Bounds on the magnetization curve of the spin-1/2 Heisenberg antiferromagnet on a modulated square lattice, J = (1, 1/2, 1/4)

Spins 1/2 sit on an infinite square lattice with a periodic pattern of couplings. Its 2D cell has six sites (A1, A2, B, C1, C2, D), and B(−1,0) is B shifted by (−1,0) cells. Each cell's twelve bonds form three symmetry classes:
class 1, J₁ = 1: A1–B, A1–B(−1,0), A2–B, A2–B(1,0) (making one-dimensional strands)
class 2, J₂ = 1/2: A1–C1, A1–C1(−1,0), A2–C2, A2–C2(1,0) (making chains)
class 3, J₃ = 1/4: C1–D(0,−1), C1–D(−1,−1), C2–D, C2–D(−1,0) (making one-dimensional strands)
H = Σ J Sᵢ·Sⱼ − h Σ Sᶻᵢ counts each bond once, with ħ = 1. Bound the ground-state energy per site e at every h ≥ 0, and the field h* at which all spins become polarized.

Decimal bounds and ranges are rounded outwards (lower ends down, upper ends up). Gaps and the trial energy's size come from the rounded bounds.

Let c₁, c₂, c₃ be the mean of ⟨S·S⟩ over each class, and m that of ⟨Sᶻ⟩, which by site letter is m = (1/3)m(A) + (1/6)m(B) + (1/3)m(C) + (1/6)m(D). Then e = (2/3)c₁ + (1/3)c₂ + (1/6)c₃ − hm. A piece with total spin T has Tᶻ ≤ T, so any rising line under its levels, plotted against T, is an operator inequality in Tᶻ. Averaged over the piece's symmetry copies, it holds for these means in any state. S₁, S₂, … are a piece's spins as listed, and a sum of spins shares its letter with its quantum number.

The bond A1–B has levels −3/4, 1/4 at T = 0, 1, so c₁ ≥ max[−3/4, m(A) + m(B) − 3/4].
The bond A1–C1 likewise gives c₂ ≥ max[−3/4, m(A) + m(C) − 3/4].
The bond C1–D(0,−1) likewise gives c₃ ≥ max[−3/4, m(C) + m(D) − 3/4].
(a) On the four-arm star {B, A1, A2, A1(1,0), A2(−1,0)}, K = S₂+S₃+S₄+S₅ and T = S₁+K give S₁·K = (1/2)T(T+1) − (1/2)K(K+1) − 3/8. Its lowest level for each T is −1, −3/2, 1 at T = 1/2, 3/2, 5/2, and Tᶻ averages to 4m(A) + m(B). So
  4c₁ ≥ max[−3/2, 10m(A) + (5/2)m(B) − 21/4].
(b) The four-arm star {A1, B, C1, B(−1,0), C1(−1,0)} has the levels of (a), and Tᶻ averages to m(A) + 2m(B) + 2m(C). So
  2c₁ + 2c₂ ≥ max[−3/2, (5/2)m(A) + 5m(B) + 5m(C) − 21/4].
(c) On the square {A1, A2(−1,0), B, B(−1,0)} (opposite corners first), K = S₁+S₂, L = S₃+S₄ and T = K+L give K·L = (1/2)T(T+1) − (1/2)L(L+1) − (1/2)K(K+1). Its lowest level for each T is −2, −1, 1 at T = 0, 1, 2, and Tᶻ averages to 2m(A) + 2m(B). So
  4c₁ ≥ max[−2, 2m(A) + 2m(B) − 2, 4m(A) + 4m(B) − 3].
(d) The four-arm star {D, C2, C1(0,1), C2(1,0), C1(1,1)} has the levels of (a), and Tᶻ averages to 4m(C) + m(D). So
  4c₃ ≥ max[−3/2, 10m(C) + (5/2)m(D) − 21/4].

Minimizing e under these, with c₁ ≤ 1/4, c₂ ≤ 1/4, c₃ ≤ 1/4, |m(A)| ≤ 1/2, |m(B)| ≤ 1/2, |m(C)| ≤ 1/2 and |m(D)| ≤ 1/2, gives a broken line:
h | optimal c₁, c₂, c₃ | optimal m(A), m(B), m(C), m(D) | e ≥
0 to 1 | −3/8, −3/8, −3/8 | 5/12, −1/6, −1/24, 5/12 | −7/16 − (1/6)h
1 to 13/8 | −3/8, −3/8, 5/24 | −1/12, 1/3, 11/24, 1/2 | −49/144 − (19/72)h
13/8 to 2 | −3/8, −11/36, 1/4 | −1/18, 11/36, 1/2, 1/2 | −67/216 − (61/216)h
2 to 11/3 | −1/4, 3/20, 1/4 | 2/5, 1/10, 1/2, 1/2 | −3/40 − (2/5)h
above 11/3 | 1/4, 1/4, 1/4 | 1/2, 1/2, 1/2, 1/2 | 7/24 − (1/2)h
As e is concave in h, and its slope is at least −1/2, only the corners need proof, each by a positive combination of the inequalities:
  h = 0: e = (1/3)c₁ + (1/3)(c₁ + c₂) + (1/6)c₃ ≥ −1/8 − 1/4 − 1/16 = −7/16
  h = 1: e = (1/6)(c₂ − m(A) − m(C)) + (1/6)(c₃ − m(C) − m(D)) + (1/6)c₁ + (1/6)(c₁ + c₂) + (1/6)(2c₁ − m(A) − m(B)) ≥ −1/8 − 1/8 − 1/16 − 1/8 − 1/6 = −29/48
  h = 13/8: e = (5/48)(−m(D)) + (11/36)(c₂ − m(A) − m(C)) + (1/6)(c₃ − m(C) − m(D)) + (17/72)c₁ + (1/144)(4c₁ + 4c₂ − 5m(A) − 10m(B) − 10m(C)) + (29/144)(2c₁ − m(A) − m(B)) ≥ −5/96 − 11/48 − 1/8 − 17/192 − 7/96 − 29/144 = −443/576
  h = 2: e = (1/6)(−m(C)) + (1/6)(−m(D)) + (1/3)(c₂ − m(A) − m(C)) + (1/6)(c₃ − m(C) − m(D)) + (1/3)(2c₁ − m(A) − m(B)) ≥ −1/12 − 1/12 − 1/4 − 1/8 − 1/3 = −7/8
  h = 11/3: e = (13/18)(−m(C)) + (4/9)(−m(D)) + (14/27)(c₁ − m(A) − m(B)) + (1/3)(c₂ − m(A) − m(C)) + (1/6)(c₃ − m(C) − m(D)) + (1/54)(8c₁ − 20m(A) − 5m(B)) ≥ −13/36 − 2/9 − 7/18 − 1/4 − 1/8 − 7/36 = −37/24

Trial states give upper bounds. In the cone state the spins have azimuth 0° at A1, 0° at A2, 180° at B, 180° at C1, 180° at C2, 0° at D in every cell, and one polar angle θ. So e ≤ −(7/24) sin²θ + (7/24) cos²θ − (1/2)h cos θ, which is least at cos θ = (3/7)h, up to 1.
State 1 has A1, A2 and D down and the rest up: c₁ = −1/4, c₂ = −1/4, c₃ = −1/4 and m = 0, so e ≤ −7/24.
State 2 has B down and the rest up: c₁ = −1/4, c₂ = 1/4, c₃ = 1/4 and m = 1/3, so e ≤ −1/24 − (1/3)h.
State 3 has all spins up: c₁ = 1/4, c₂ = 1/4, c₃ = 1/4 and m = 1/2, so e ≤ 7/24 − (1/2)h.

The pieces are added one at a time below. Gaps are relative to 0.291, the size of the trial energy at h = 0. The last column is what the inequalities allow once e is at most the trial energy, before that is rounded.
h | e ≥ from bonds | with (a) | with (b) | with (c) | with (d) | e ≤ | gap | m over its saturated value
0 | −0.875 | −0.625 | −0.500 | −0.500 | −0.438 | −0.291 (state 1) | 51% | ≤ 0.59
1 | −0.875 | −0.688 | −0.625 | −0.605 | −0.605 | −0.398 (cone) | 71% | ≤ 0.86
2 | −1.042 | −0.917 | −0.917 | −0.875 | −0.875 | −0.720 (cone) | 53% | 0.28 to 0.99
3 | −1.375 | −1.292 | −1.292 | −1.275 | −1.275 | −1.208 (state 3) | 23% | 0.66 to 1.00

Above h = 11/3 the lower bound equals the polarized state's energy, so h* ≤ 11/3. The cone is lower than that state up to h = 7/3. Small tilts εu, with u = −5, −5, 8, 1, 1, 0 on A1, A2, B, C1, C2, D, do better. As Σ(uᵢ − uⱼ)² is 676, 144 and 4 by class, they change a cell's energy by ε²/2 times hΣSᵢuᵢ² − ΣJSᵢSⱼ(uᵢ − uⱼ)² = 58h − 749/4, which is negative for h < 749/232. So 3.228 ≤ h* ≤ 3.667.